Raising a lower bound with cutting planes, one fixed square at a time: one N–Cl σ bond and one unpaired electron of H₃C···Cl···NH₂ with Cl 2.98 Å from C and 1.83 Å from N

The reacting complex H₃C···Cl···NH₂, with Cl 2.98 Å from C and 1.83 Å from N, in a straight line. We keep 3 electrons in 3 localized ROHF/def2-SVP orbitals of the doublet, and freeze the other 32. Filled in the mean field: 1 = σ(Cl–N). Half filled: 2 = sp(C). Empty: 3 = σ*(Cl–N).

Let a_p and b_p remove an up and a down electron from orbital p, and E_pq = a_p†a_q + b_p†b_q. Then H = Σ h_pq E_pq + ½ Σ (pq|rs) (E_pq E_rs − δ_qr E_ps) is defined by these rounded integrals, with h_pq = h_qp and (pq|rs) = (qp|rs) = (rs|pq). Any others are set to zero. That can drop small repulsion integrals, apart from their mean field, which we add to h. With that and the rounding, this H is only a model of the active space. Energies are in millihartree.
h11 = −1439, h22 = −740, h33 = −861, h12 = −3, h13 = 1, h23 = 51
(11|11) = 587, (11|22) = 160, (11|33) = 536, (22|22) = 576, (22|33) = 176, (33|33) = 541
(12|12) = 4, (13|13) = 156, (23|23) = 10
(11|12) = 25, (11|13) = −33, (11|23) = −33, (22|12) = −22, (22|13) = 31, (22|23) = 48, (33|12) = 23, (33|13) = −60, (33|23) = −33
(12|13) = −16, (12|23) = −4, (13|23) = 13

E₀ is the lowest energy of this finite-basis H for 3 electrons with total spin 1/2. ⟨H⟩ is linear in the moments γ_pq = ⟨E_pq⟩ and Γ(pq|rs) = ⟨E_pq E_rs⟩ − δ_qr γ_ps, the spin-free one- and two-electron reduced density matrices (RDMs). As H is real, we can take the state to be real, with γ_pq = γ_qp and Γ(pq|rs) = Γ(rs|pq) = Γ(qp|sr). Minimizing ⟨H⟩ over all values of the moments that meet a chosen set of necessary conditions is a semidefinite program, and gives a lower bound (the variational 2-RDM method, or bootstrap).

Our operators are the excitations E_pq, the triplet excitations M_pq = √6 b_p†a_q, the singlet pairs S_pq = b_q a_p + b_p a_q, the triplet pairs T_pq = √6 a_q a_p, the hole pairs S† and T†, and c_p = √2 a_p and c†. The square roots only clear fractions. Averaging a state over all directions of its spin leaves γ and Γ unchanged, so we always do so, for trial states too. Then γ and Γ determine the averages of our operators' products. Normal ordering gives
⟨M_pq†M_rs⟩ = 3δ_pr γ_qs − Γ(qp|rs) − 2Γ(qs|rp)
⟨S_pq†S_rs⟩ = Γ(pr|qs) + Γ(ps|qr)
⟨T_pq†T_rs⟩ = Γ(pr|qs) − Γ(ps|qr)
For holes, add 2δ_pq w_rs + 2δ_rs w_pq − δ_ps w_rq − δ_rq w_ps to each Γ(pq|rs), where w = δ − γ.

The N-representability conditions that we impose are:
- Sum rules, two for the number of electrons and one for the total spin: Σ γ_pp = 3, Σ_r Γ(pq|rr) = 2γ_pq and Σ Γ(pq|qp) = 0.
- Box bounds: 0 ≤ γ_pp ≤ 2, 0 ≤ Γ(pp|qq) ≤ 4, and any other γ is within ±1 and Γ within ±2.
- ⟨A†A⟩ ≥ 0 for each single operator A above.
- The square O†O has ⟨O†O⟩ ≥ 0 for every real combination O of the operators in a chosen basis, so that their moment matrix ⟨A†B⟩ is positive semidefinite. It has a block for each type of operator, and the constant 1 counts as type E. Complete blocks give the P (S, T), Q (S†, T†) and G (E, M) conditions.

This H is small enough to diagonalize, so we do that first. To make a trial state, we take the main kets of the exact lowest state, and optimize and round their amplitudes. This trial state, which we don't normalize, gives an upper bound. In its kets, pq creates the singlet pair a_p†b_q† + a_q†b_p†, pp creates a_p†b_p†, and a lone p creates a_p†.
ψ = 50|11 2⟩ − 7|33 2⟩ − |22 3⟩ + |33 1⟩
Its energy is U ≈ −2736.750, and its correlation energy, counted from its first ket, is 22. The orbitals hold 1.96, 1.00 and 0.04 electrons. By the gap we mean U minus the lower bound, and by a gain or loss a rise or fall of the lower bound. We also solve with complete blocks beforehand, and use that bound and E₀ to judge our progress and decide when to stop.

We start with these operators in the basis:
Complete blocks: E, S, T†
The bound is then −2738.745.

Instead of enlarging the basis, we now add cutting planes: single conditions ⟨O†O⟩ ≥ 0, in which O has up to 4 terms with fixed coefficients. The most violated cut on a few operators is the lowest eigenvector of their moment matrix at the minimizer. We also try 1 − θ times that matrix plus θ times the trial state's, which favours an O that nearly annihilates ψ. The eigenvectors are scaled and rounded to integers.

If the square averages to −v at the minimizer and to s in ψ, then moving the minimizer a fraction v/(v + s) of the way to ψ satisfies the cut. So its gain has the ceiling gap × v/(v + s). At each step we search all the operators, in the basis or not, for small sets that give a violated cut, and shortlist up to ten by cheap estimates that use ψ. We make their cuts for θ = 0, 0.5, 0.8 and 0.95, and discard any that the minimizer satisfies. We try the rest by solving again, and keep the best. Those that we show or work through are picked afterwards: the winner, and a random sample that favours cuts from the same set. Choices are made before rounding, and ties or very near ties are broken arbitrarily. Gains, losses and computed bounds follow from the rounded gaps, so a very small gain or loss shows as zero. Moments, matrix entries, weights and other diagnostics are each rounded from unrounded values, so they can disagree in the last digits, or show as zero when small. Numbers are computed in floating point unless they are called proved. Proved bounds are rounded outwards, and the windows between them come from the printed numbers, as do percentages. By the minimizer we mean the optimal moments, taken near their analytic centre if they aren't unique.

The dual solution is a certificate: it writes ⟨H⟩ as the bound plus nonnegative terms, such as weighted squares. A term's slack is its value in ψ, so the slacks add up to the gap and show where the bound, or ψ, falls short. In a tight certificate, an operator's square can therefore have a large weight only if the operator nearly annihilates ψ. A certificate's split into squares isn't unique, so squares that we quote in different places can come from different splits.

Step 1. The gap is 1.995. We try 13 cuts, and show 7.
The minimizer has Γ(12|23) = 0.12 (0.00 in ψ; coefficient −8 in ⟨H⟩, counting every term with this moment) and Γ(11|33) = 0.014 (0.001 in ψ). For A = M13, B = M31 and C = M22,
⟨A†A⟩ = 3γ33 − 2Γ(11|33) − Γ(13|31) = 0.0925
⟨A†B⟩ = −3Γ(13|13) = 0.8404, ⟨B†B⟩ = 3γ11 − 2Γ(11|33) − Γ(13|31) = 5.856
⟨A†C⟩ = −2Γ(12|23) − Γ(13|22) = −0.225, ⟨B†C⟩ = −2Γ(12|23) − Γ(13|22) = −0.225, ⟨C†C⟩ = 3γ22 − 3Γ(22|22) = 2.99
In ψ, these entries are 0.1176; 0.823, 5.88; 0, 0, 3.00.
θ | O | ⟨O†O⟩ | in ψ | ceiling | gain
0 | 13A − 2B + C | −6.6 | 3.6 | 1.29 | 0.778
0.5 | 21A − 3B + C | −18 | 4.1 | 1.62 | 1.159
0.8 | 36A − 5B | −36 | 3.1 | 1.84 | 0.883
0.95 | 7A − B | −1.4 | 0.12 | 1.84 | 0.873
0 | 3 M33 + M11 | −0.048 | 0.012 | 1.60 | 0.373
0.95 | 36 M13 − 5 M31 + M21 | −43 | 1.8 | 1.91 | 0.947
0.5 | 7 S11† + S33† | −2.1 | 0.08 | 1.92 | 0.971
We keep the square of 21 M13 − 3 M31 + M22. To see why M13 and M31 go together, note that M13|33 2⟩ = −M31|11 2⟩. These kets have amplitudes −7 and 50 in ψ, so they cancel in M13 − 0.14 M31. Its square averages to 0.0024 in ψ, against 0.12 for M13 alone.

Step 2. The gap is 0.836. We try 19 cuts, and show 6.
Terms with most slack, taking at most one from each block: the square of M13 − 0.14 M31 + 0.05 M22 with weight 38 has 0.35; the square of E13 + 0.14 E31 − 0.07 E12 − 0.08 + … with weight 242 has 0.21; the square of M33 with weight 60 has 0.07.
The minimizer has Γ(12|13) = 0.038 (0.020 in ψ; coefficient −32 in ⟨H⟩). For A = S11†, B = S33† and C = S23†,
⟨A†A⟩ = 4 − 4γ11 + 2Γ(11|11) = 0.057
⟨A†B⟩ = 2Γ(13|13) = −0.533, ⟨B†B⟩ = 4 − 4γ33 + 2Γ(33|33) = 3.93
⟨A†C⟩ = 2Γ(12|13) = 0.08, ⟨B†C⟩ = −2γ23 + 2Γ(23|33) = 0.00, ⟨C†C⟩ = 2 − γ22 − γ33 + Γ(22|33) + Γ(23|32) = 0.97
In ψ, these entries are 0.0784; −0.5488, 3.92; 0.0392, 0, 0.98.
θ | O | ⟨O†O⟩ | in ψ | ceiling | gain
0 | 14A + 2B − C | −4.2 | 0.20 | 0.80 | 0.232
0.8 | 21A + 3B − C | −9.0 | 0.04 | 0.83 | 0.258
0.95 | 22A + 3B − C | −10 | <0.1 | 0.84 | 0.267
0 | 3 M33 + M11 | −0.024 | 0.012 | 0.56 | 0.111
0.95 | 40 M13 − 6 M31 + M21 | −19 | 2.9 | 0.73 | 0.151
0.95 | 7 S11† + S33† | −0.76 | 0.078 | 0.76 | 0.165
We keep the square of 22 S11† + 3 S33† − S23†. Note that S11†|33 2⟩ = S33†|11 2⟩. These kets have amplitudes −7 and 50 in ψ, so they cancel in S11† + 0.14 S33†. Its square averages to 0.0016 in ψ, against 0.078 for S11† alone.

Step 3. The gap is 0.569. We try 12 cuts, and show 5.
Terms with most slack: the square of M13 − 0.14 M31 + 0.05 M22 with weight 32 has 0.29; the square of E13 − 0.28 E33 − 0.27 E11 + 0.55 + … with weight 252 has 0.11; the square of S13 + 0.25 S33 + 0.14 S22 − 0.06 S23 + … with weight 43 has 0.07.
The minimizer has γ33 = 0.0371 (0.0396 in ψ) and Γ(12|23) = 0.06 (0.00 in ψ; coefficient −8 in ⟨H⟩). For A = M13, B = M31, C = M21 and D = M22,
⟨A†A⟩ = 3γ33 − 2Γ(11|33) − Γ(13|31) = 0.110537
⟨A†B⟩ = −3Γ(13|13) = 0.8001, ⟨B†B⟩ = 3γ11 − 2Γ(11|33) − Γ(13|31) = 5.8868
⟨A†C⟩ = −3Γ(12|13) = −0.05585, ⟨B†C⟩ = −2Γ(11|23) − Γ(12|31) = 0.03, ⟨C†C⟩ = 3γ11 − 2Γ(11|22) − Γ(12|21) = 2.95
⟨A†D⟩ = −2Γ(12|23) − Γ(13|22) = −0.1087, ⟨B†D⟩ = −2Γ(12|23) − Γ(13|22) = −0.1087, ⟨C†D⟩ = 3γ12 − 3Γ(12|22) = −0.006, ⟨D†D⟩ = 3γ22 − 3Γ(22|22) = 2.997
In ψ, these entries are 0.11760; 0.8232, 5.880; −0.059, 0, 2.94; 0, 0, −0.01, 3.00.
θ | O | ⟨O†O⟩ | in ψ | ceiling | gain
0 | 40A − 5B + C + D | −2.5 | 7.1 | 0.148 | 0.049
0.5 | 40A − 6B + C + D | −1.5 | 5.9 | 0.115 | 0.025
0.5 | 7 M33 − M23 | −0.039 | 0.0024 | 0.54 | 0.022
0.5 | 3 S22† + S11† | −0.19 | 0.093 | 0.38 | 0.008
0.8 | 7 S11† + 7 S22† + S33† | −4.3 | 0.16 | 0.55 | 0.015
We keep the square of 40 M13 − 5 M31 + M21 + M22. Since M13 takes an electron from the nearly empty σ*(Cl–N), it nearly annihilates ψ, and its square averages to only 0.12 there.

Step 4. The gap is 0.520. We try 12 cuts, and show 4.
The minimizer has Γ(12|23) = 0.06 (0.00 in ψ; coefficient −8 in ⟨H⟩) and Γ(13|13) = −0.279 (−0.274 in ψ; coefficient 156 in ⟨H⟩). For A = M13, B = M31, C = M22 and D = M32,
⟨A†A⟩ = 3γ33 − 2Γ(11|33) − Γ(13|31) = 0.12093
⟨A†B⟩ = −3Γ(13|13) = 0.8358, ⟨B†B⟩ = 3γ11 − 2Γ(11|33) − Γ(13|31) = 5.876
⟨A†C⟩ = −2Γ(12|23) − Γ(13|22) = −0.1086, ⟨B†C⟩ = −2Γ(12|23) − Γ(13|22) = −0.11, ⟨C†C⟩ = 3γ22 − 3Γ(22|22) = 3.00
⟨A†D⟩ = −3Γ(13|23) = 0.058, ⟨B†D⟩ = 3γ12 − 2Γ(12|33) − Γ(13|32) = −0.024, ⟨C†D⟩ = −3Γ(22|23) = 0.01, ⟨D†D⟩ = 3γ22 − 2Γ(22|33) − Γ(23|32) = 2.94
In ψ, these entries are 0.1176; 0.8232, 5.880; 0, 0, 3.00; 0.059, 0, 0.01, 2.94.
θ | O | ⟨O†O⟩ | in ψ | ceiling | gain
0 | 40A − 6B + C − D | −2.5 | 5.9 | 0.155 | 0.020
0.5 | 40 M13 − 6 M31 + M22 | −0.52 | 7.7 | 0.033 | 0.002
0.5 | 3 S22† + S11† | −0.18 | 0.093 | 0.34 | 0.008
0.95 | 7 S11† + 7 S22† + S33† | −4.2 | 0.16 | 0.50 | 0.018
We keep the square of 40 M13 − 6 M31 + M22 − M32.

Step 5. The gap is 0.500. We try 10 cuts, and show 7.
The minimizer has Γ(12|12) = −0.024 (0.000 in ψ; coefficient 4 in ⟨H⟩). For A = S22† and B = S11†,
⟨A†A⟩ = 4 − 4γ22 + 2Γ(22|22) = 0.0007
⟨A†B⟩ = 2Γ(12|12) = −0.047, ⟨B†B⟩ = 4 − 4γ11 + 2Γ(11|11) = 0.077
In ψ, these entries are 0.00157; 0, 0.0784.
θ | O | ⟨O†O⟩ | in ψ | ceiling | gain
0 | 2A + B | −0.11 | 0.085 | 0.282 | 0.006
0.5 | 3A + B | −0.20 | 0.093 | 0.34 | 0.009
0.8 | 6A + B | −0.46 | 0.13 | 0.39 | 0.012
0 | 40 M13 − 6 M31 + M21 + M22 | −0.49 | 5.9 | 0.038 | 0.002
0 | 14 M33 + M13 | −0.080 | 0.35 | 0.093 | 0.010
0 | 8 M33 − M23 | −0.043 | 0.0035 | 0.46 | 0.015
0.5 | 7 S11† + 7 S22† + S33† | −4.4 | 0.16 | 0.48 | 0.018
We keep the square of 7 S11† + 7 S22† + S33†. Since S11† puts an electron into the nearly full σ(Cl–N), it nearly annihilates ψ, and its square averages to only 0.078 there.

Step 6. The gap is 0.482. We try 11 cuts, and show 6.
Slack in each block or other part of the certificate, leaving out any that rounds to zero: single operators 0.036, E 0.095, cuts 0.273, S 0.073, T† 0.005.
The minimizer has γ23 = −0.011 (−0.003 in ψ; coefficient 102 in ⟨H⟩) and Γ(12|31) = 0.009 (0.000 in ψ; coefficient −32 in ⟨H⟩). For A = S13†, B = S22† and C = S12†,
⟨A†A⟩ = 2 − γ11 − γ33 + Γ(11|33) + Γ(13|31) = 0.00076
⟨A†B⟩ = 2Γ(12|32) = −0.0004, ⟨B†B⟩ = 4 − 4γ22 + 2Γ(22|22) = 0.0009
⟨A†C⟩ = −γ23 + Γ(11|23) + Γ(12|31) = 0.00285, ⟨B†C⟩ = −2γ12 + 2Γ(12|22) = 0.0036, ⟨C†C⟩ = 2 − γ11 − γ22 + Γ(11|22) + Γ(12|21) = 0.014
In ψ, these entries are 0.000392; 0.000784, 0.00157; 0.002744, 0.00549, 0.0196.
θ | O | ⟨O†O⟩ | in ψ | ceiling | gain
0 | 2A + 2B − C | −0.0084 | 0.00078 | 0.44 | 0.009
0.5 | 5A + 5B − 2C | −0.052 | 0.0020 | 0.46 | 0.015
0.95 | 8A + 7B − 3C | −0.11 | 0.004 | 0.47 | 0.014
0 | 40 M13 − 6 M31 + M21 + M22 | −0.63 | 5.9 | 0.047 | 0.003
0.5 | 20 M33 + M13 | −0.16 | 0.59 | 0.103 | 0.011
0.95 | 7 M33 − M23 | −0.029 | 0.0024 | 0.45 | 0.009
We keep the square of 5 S13† + 5 S22† − 2 S12†.

Step 7. The gap is 0.467. We try 7 cuts, and show 4.
The minimizer has Γ(11|33) = 0.0003 (0.0008 in ψ) and Γ(13|31) = 0 (−0.0004 in ψ; coefficient 156 in ⟨H⟩). For A = T13 and B = T23,
⟨A†A⟩ = Γ(11|33) − Γ(13|31) = 0.00030
⟨A†B⟩ = Γ(12|33) − Γ(13|32) = −0.00743, ⟨B†B⟩ = Γ(22|33) − Γ(23|32) = 0.0566
In ψ, these entries are 0.001176; −0.00823, 0.0588.
θ | O | ⟨O†O⟩ | in ψ | ceiling | gain
0 | 7A + B | −0.033 | 0.0012 | 0.45 | 0.004
0 | 40 M13 − 6 M31 + M21 + M22 | −0.49 | 5.9 | 0.036 | 0.002
0 | 14 M33 + M13 | −0.079 | 0.35 | 0.086 | 0.009
0 | 9 M33 − M23 | −0.040 | 0.0071 | 0.40 | 0.012
We keep the square of 9 M33 − M23.

Step 8. The gap is 0.455. We try 12 cuts, and show 7.
The minimizer has Γ(13|31) = −0.00008 (−0.00039 in ψ; coefficient 156 in ⟨H⟩) and Γ(11|33) = 0.00049 (0.00078 in ψ). For A = T13, B = T23 and C = T12,
⟨A†A⟩ = Γ(11|33) − Γ(13|31) = 0.000569
⟨A†B⟩ = Γ(12|33) − Γ(13|32) = −0.00644, ⟨B†B⟩ = Γ(22|33) − Γ(23|32) = 0.0572
⟨A†C⟩ = Γ(11|23) − Γ(12|31) = −0.03, ⟨B†C⟩ = Γ(12|23) − Γ(13|22) = 0.07, ⟨C†C⟩ = Γ(11|22) − Γ(12|21) = 2.94
In ψ, these entries are 0.001176; −0.00823, 0.0588; 0, 0, 2.94.
θ | O | ⟨O†O⟩ | in ψ | ceiling | gain
0 | 10A + B | −0.015 | 0.012 | 0.253 | 0.000
0.5 | 8A + B | −0.0094 | 0.0024 | 0.36 | 0.000
0.95 | 7A + B | −0.0051 | 0.0012 | 0.37 | 0.000
0.5 | 40 M13 − 6 M31 + M21 + M22 | −0.71 | 5.9 | 0.049 | 0.004
0 | 13 M33 + M13 | −0.057 | 0.32 | 0.069 | 0.002
0 | 21 S11† + 17 S22† + 3 S33† − S23† | −1.3 | 0.49 | 0.33 | 0.002
0 | 7 S22† + 3 S13† − 2 S12† | −0.0071 | 0.0051 | 0.265 | 0.004
We keep the square of 7 S22† + 3 S13† − 2 S12†.

Step 9. The gap is 0.451. We try 8 cuts, and show 6.
The minimizer has γ23 = −0.014 (−0.003 in ψ; coefficient 102 in ⟨H⟩) and Γ(12|12) = −0.0007 (0.0000 in ψ; coefficient 4 in ⟨H⟩). For A = S11†, B = S22†, C = S33† and D = S23†,
⟨A†A⟩ = 4 − 4γ11 + 2Γ(11|11) = 0.07744
⟨A†B⟩ = 2Γ(12|12) = −0.00142, ⟨B†B⟩ = 4 − 4γ22 + 2Γ(22|22) = 0.00136
⟨A†C⟩ = 2Γ(13|13) = −0.54532, ⟨B†C⟩ = 2Γ(23|23) = −0.0007, ⟨C†C⟩ = 4 − 4γ33 + 2Γ(33|33) = 3.922
⟨A†D⟩ = 2Γ(12|13) = 0.0370, ⟨B†D⟩ = −2γ23 + 2Γ(22|23) = 0.021, ⟨C†D⟩ = −2γ23 + 2Γ(23|33) = 0.025, ⟨D†D⟩ = 2 − γ22 − γ33 + Γ(22|33) + Γ(23|32) = 0.98
In ψ, these entries are 0.07840; 0, 0.00157; −0.548804, 0, 3.920; 0.0392, 0, 0, 0.98.
θ | O | ⟨O†O⟩ | in ψ | ceiling | gain
0 | 14A + 12B + 2C − D | −0.65 | 0.42 | 0.274 | 0.004
0.5 | 21A + 12B + 3C − D | −1.1 | 0.26 | 0.36 | 0.004
0.8 | 40A + 11B + 6C − 2D | −1.4 | 1.0 | 0.263 | 0.003
0 | 40 M13 − 6 M31 + M21 + M22 | −0.61 | 5.9 | 0.042 | 0.004
0.5 | 20 M33 + M13 | −0.13 | 0.59 | 0.081 | 0.002
0.5 | 8 T13 + T23 | −0.018 | 0.0024 | 0.40 | 0.002
We keep the square of 21 S11† + 12 S22† + 3 S33† − S23†.

Step 10. The gap is 0.447. We try 7 cuts, and show 5.
The minimizer has γ33 = 0.0390 (0.0396 in ψ) and Γ(13|33) = 0.0024 (0.0000 in ψ; coefficient −120 in ⟨H⟩). For A = M33 and B = M13,
⟨A†A⟩ = 3γ33 − 3Γ(33|33) = 0.00012
⟨A†B⟩ = −3Γ(13|33) = −0.00728, ⟨B†B⟩ = 3γ33 − 2Γ(11|33) − Γ(13|31) = 0.116
In ψ, these entries are 0.00118; 0, 0.12.
θ | O | ⟨O†O⟩ | in ψ | ceiling | gain
0 | 14A + B | −0.064 | 0.35 | 0.069 | 0.002
0.5 | 20A + B | −0.13 | 0.59 | 0.081 | 0.002
0 | 40 M13 − 6 M31 + M21 + M22 | −0.59 | 5.9 | 0.041 | 0.003
0 | 35 S11† + 8 S12† + 5 S33† − 2 S23† | −1.0 | 1.6 | 0.172 | 0.004
0 | 7 T13 + T23 | −0.014 | 0.0012 | 0.41 | 0.001
We keep the square of 35 S11† + 8 S12† + 5 S33† − 2 S23†.

Step 11. The gap is 0.443. We try 7 cuts, and show 5.
The minimizer has Γ(13|31) = 0 (−0.0004 in ψ; coefficient 156 in ⟨H⟩) and Γ(11|33) = 0.00044 (0.00078 in ψ). For A = T13, B = T23 and C = T12,
⟨A†A⟩ = Γ(11|33) − Γ(13|31) = 0.00044
⟨A†B⟩ = Γ(12|33) − Γ(13|32) = −0.00813, ⟨B†B⟩ = Γ(22|33) − Γ(23|32) = 0.0555
⟨A†C⟩ = Γ(11|23) − Γ(12|31) = −0.03, ⟨B†C⟩ = Γ(12|23) − Γ(13|22) = 0.07, ⟨C†C⟩ = Γ(11|22) − Γ(12|21) = 2.94
In ψ, these entries are 0.001176; −0.00823, 0.0588; 0, 0, 2.94.
θ | O | ⟨O†O⟩ | in ψ | ceiling | gain
0 | 8A + B | −0.046 | 0.0024 | 0.42 | 0.025
0.5 | 20A + 3B | −0.30 | 0.012 | 0.43 | 0.020
0.8 | 7A + B | −0.037 | 0.0012 | 0.43 | 0.022
0 | 40 M13 − 6 M31 + M21 + M22 | −0.81 | 5.9 | 0.053 | 0.004
0 | 15 M33 + M13 | −0.036 | 0.38 | 0.038 | 0.000
We keep the square of 8 T13 + T23.

With 11 cuts, the bound is −2737.168 and the gap is 0.418. We stop here, because our limited search finds no candidate that gains much, though a wider one might. These are the cuts' weights in the final certificate, and what each is now worth:
step | gain when added | weight now | loss if removed now
1 | 1.159 | 0 | 0.000
2 | 0.267 | 0 | 0.000
3 | 0.049 | 0.024 | 0.041
4 | 0.020 | 0.015 | 0.016
5 | 0.018 | 0 | 0.000
6 | 0.015 | 0 | 0.000
7 | 0.012 | 0 | 0.000
8 | 0.004 | 0.22 | 0.001
9 | 0.004 | 0.0026 | 0.002
10 | 0.004 | 0.027 | 0.027
11 | 0.025 | 1.0 | 0.025
Putting the cuts' terms into the basis instead (15 more operators), so that the solver can choose the coefficients, leaves a gap of 0.196.

Completing every block, which gives all of P, Q and G, would leave a gap of 0.160. Adding the T1 and T2 conditions as well, ⟨O†O + OO†⟩ ≥ 0 for every cubic O, would leave 0.143.

The sum-of-squares certificate for the conditions that we chose, rounded to rational numbers and verified in exact arithmetic, proves E₀ ≥ −2737.169.

With the trial state, we have proved −2737.169 ≤ E₀ ≤ −2736.750, a window of 0.419, or 1.9% of ψ's correlation energy. Our earlier diagonalization gave E₀ ≈ −2736.893, so the lower bound is off by 0.276 and the upper by 0.143.